Whole electrons as constraints: triplet GaAs as its bond stretches, (6e, 7o)

The bond length is set to r = 2.33, 4.7, 5.8 and 7.5 Å. At each point H is the Coulomb Hamiltonian of 6 electrons in the 7 active orbitals of a ³A₂ CASSCF/cc-pVDZ solution, with 29 inner orbitals (15 a₁, 2 a₂, 6 b₁, 6 b₂) kept full. This finite model is defined by its integrals in double precision, and its lower bounds say nothing about the continuum.

The active orbitals are rotated to diagonalize their Löwdin population on one side of the bond, A (Ga), assigned to A if that exceeds ½, and made natural within each side. At 7.5 Å, A has orbitals 1, 2, 3 and 4 of these (C2v labels):
1 (a₁): Ga 4sσ
2 (a₁): Ga 4pσ
3 (b₁): Ga 4pπ
4 (b₂): Ga 4pπ
5 (a₁): As 4pσ
6 (b₁): As 4pπ
7 (b₂): As 4pπ

E(r) is H's lowest triplet eigenvalue, in millihartree (mEh) from −4157.412 hartree, and the stretching energy is E(7.5 Å) − E(2.33 Å). Do the density-matrix lower bounds share out fractions of an electron, and what does it buy to forbid that?

Energy bounds are rounded outwards (lower ones down, upper ones up). The gaps and percentages that follow come from the printed numbers, and are rounded up where marked ≤.

⟨H⟩ is linear in the one- and two-electron density matrices (the moments), so its minimum under conditions that every state obeys is a lower bound, here certified in interval arithmetic. The minimizing moments are called the optimum. With annihilators a, occupations n = a†a and their total N, ⟨B†B⟩ ≥ 0 for any linear combination B of monomials aa (D), a†a† (Q) or a†a (G). For aaa (T1) or a†aa (T2), the three-electron terms cancel in ⟨B†B + BB†⟩ ≥ 0. With S_z = S = 1, the sum rules are ⟨X(N↑ − 4)⟩ = ⟨X(N↓ − 2)⟩ = ⟨XS₊⟩ = 0 for X = 1 or a†a.

A count K, meaning a sum of occupations with integer coefficients, has integer eigenvalues, so ⟨(K − j)(K − j − 1)⟩ ≥ 0 for every whole j. This cut is linear in the moments. It says that if ⟨K⟩ has the fractional part f, then K's variance is at least f(1 − f), where G only asks for 0.

Full CI gives a numerically exact trial state Ψ, and a stretching energy of 33.224 mEh. Each lower bound below is followed by its gap to the trial energy, as a share of that. N_A counts the active electrons on A, and is listed by its mean and variance (rounded and uncertified).
r | E ≤ | N_A in Ψ | E ≥ by DQG | its N_A | E ≥ by DQG+T1+T2 | its N_A
2.33 Å | 0.156 | 2.827, 0.452 | −4.66 (14%) | 2.830, 0.426 | 0.100 (0.17%) | 2.827, 0.452
4.7 Å | 31.362 | 2.981, 0.032 | 27.81 (11%) | 2.973, 0.033 | 31.360 (≤ 0.0061%) | 2.981, 0.032
5.8 Å | 33.106 | 2.998, 0.003 | 29.81 (9.9%) | 2.995, 0.004 | 33.105 (≤ 0.0031%) | 2.998, 0.003
7.5 Å | 33.380 | 3.000, 0.000 | 30.12 (9.8%) | 2.998, 0.001 | 33.379 (≤ 0.0031%) | 3.000, 0.000
At 7.5 Å neither optimum clearly breaks the cut for N_A, but other counts can still be too sharp.

At 7.5 Å, Ψ has the leading weights |2100111⟩ 0.964, |0120111⟩ 0.018, |0102111⟩ 0.018 (digits are occupations), and the mean occupations 1.93, 1.00, 0.04, 0.04, 1.00, 1.00, 1.00. The DQG optimum has 1.91, 0.99, 0.05, 0.05, 1.00, 1.00, 1.00. A search over coefficients 0 and ±1 now adds, at first one at a time, cuts that are violated by over 0.001 (n with no arrow counts both spins). Each line describes the optimum under the cuts above it, only the first few are shown, and a sum marked ≈ was taken before rounding. From DQG, each line's cut is the best of up to six tried, except an opening one for N_A.

From DQG, where E ≥ 30.12:
K = N_A = n₁ + n₂ + n₃ + n₄ has the mean 2.9976 and the variance 0.0007, below 0.9976×0.0024 = 0.0024 (in Ψ, 3.0000 and 0.0000). Imposing ⟨(K − 2)(K − 3)⟩ ≥ 0 gives E ≥ 30.13, with 0.3% of the gap closed.
K = n₁↓ + n₂↑ + n₅↑ + n₆↑ + n₇↑ − n₁↑ − n₂↓ has the mean 2.272 and the variance 0.156, below 0.272×0.728 = 0.198 (in Ψ, 2.250 and 0.188). Imposing ⟨(K − 2)(K − 3)⟩ ≥ 0 gives E ≥ 30.39, with 8.3% of the gap closed so far.
K = n₁↑ + n₅ + n₆ + n₇ − n₁↓ − n₂↑ has the mean 2.734 and the variance 0.181, below 0.734×0.266 = 0.195 (in Ψ, 2.750 and 0.188). Imposing ⟨(K − 2)(K − 3)⟩ ≥ 0 gives E ≥ 30.41, with 8.9% of the gap closed so far.
K = n₁ + n₂ + n₃↓ + n₄↓ + n₅ − n₆ − n₇ has the mean 1.950 and the variance 0.036, below 0.950×0.050 = 0.048 (in Ψ, 1.964 and 0.035). Imposing ⟨(K − 1)(K − 2)⟩ ≥ 0 gains next to nothing.
K = n₁↑ + n₃↑ + n₄↑ has the mean 1.0044 and the variance 0.0016, below 0.0044×0.9956 = 0.0044 (in Ψ, 1.0000 and 0.0000). Imposing ⟨(K − 1)(K − 2)⟩ ≥ 0 gives E ≥ 30.44, with 9.8% of the gap closed so far.

At 4.7 Å, the orbitals are 1 [Ga 4sσ, a₁], 2 [Ga 4pσ, a₁], 3 [Ga 4pπ, b₁], 4 [Ga 4pπ, b₂], 5 [As 4pσ, a₁], 6 [As 4pπ, b₁] and 7 [As 4pπ, b₂], with the first 4 on A. Ψ has the leading weights |2100111⟩ 0.933, |2000211⟩ 0.024, |0120111⟩ 0.018, |0102111⟩ 0.018, and the mean occupations 1.93, 0.98, 0.04, 0.04, 1.02, 1.00, 1.00. The DQG optimum has 1.90, 0.96, 0.05, 0.05, 1.02, 1.00, 1.00.

From DQG, where E ≥ 27.81:
K = n₁↓ + n₂↑ − n₁↑ has the mean 0.952 + 0.266 − 0.953 ≈ 0.265 and, from its terms' variances and covariances, the variance 0.046 + 0.195 + 0.045 + 2(−0.020 − 0.044 + 0.003) ≈ 0.163, below 0.265×0.735 = 0.195 (in Ψ, 0.250 and 0.189). Imposing ⟨K(K − 1)⟩ ≥ 0 gives E ≥ 28.07, with 7.3% of the gap closed.
K = n₃↑ + n₄↑ + n₆ + n₇ has the mean 2.056 and the variance 0.030, below 0.056×0.944 = 0.053 (in Ψ, 2.036 and 0.035). Imposing ⟨(K − 2)(K − 3)⟩ ≥ 0 gives E ≥ 28.08, with 7.6% of the gap closed so far.

The lower bounds after up to 72 such cuts each (at most 12 a round), with the share of each gap that the cut for N_A alone closes, and that all of them close (– if the search found none violated by over 0.001 at the start, or there was no gap):
r | DQG and cuts | N_A alone | all cuts | DQG+T1+T2 and cuts | N_A alone | all cuts
2.33 Å | −4.61 (14%) | – | 1.0% | 0.100 (0.17%) | – | –
4.7 Å | 28.16 (9.6%) | – | 9.9% | 31.360 (≤ 0.0061%) | – | –
5.8 Å | 30.22 (8.7%) | – | 12% | 33.105 (≤ 0.0031%) | – | –
7.5 Å | 30.53 (8.6%) | 0.3% (E ≥ 30.13) | 13% | 33.379 (≤ 0.0031%) | – | –

At 7.5 Å, DQG with cuts (11 s, the whole search included) is still looser than DQG+T1+T2 without (4.2 s). In this orbital space the stretching energy is at least 30.12 − 0.156 = 29.964 mEh by DQG, and at least 33.379 − 0.156 = 33.223 by DQG+T1+T2.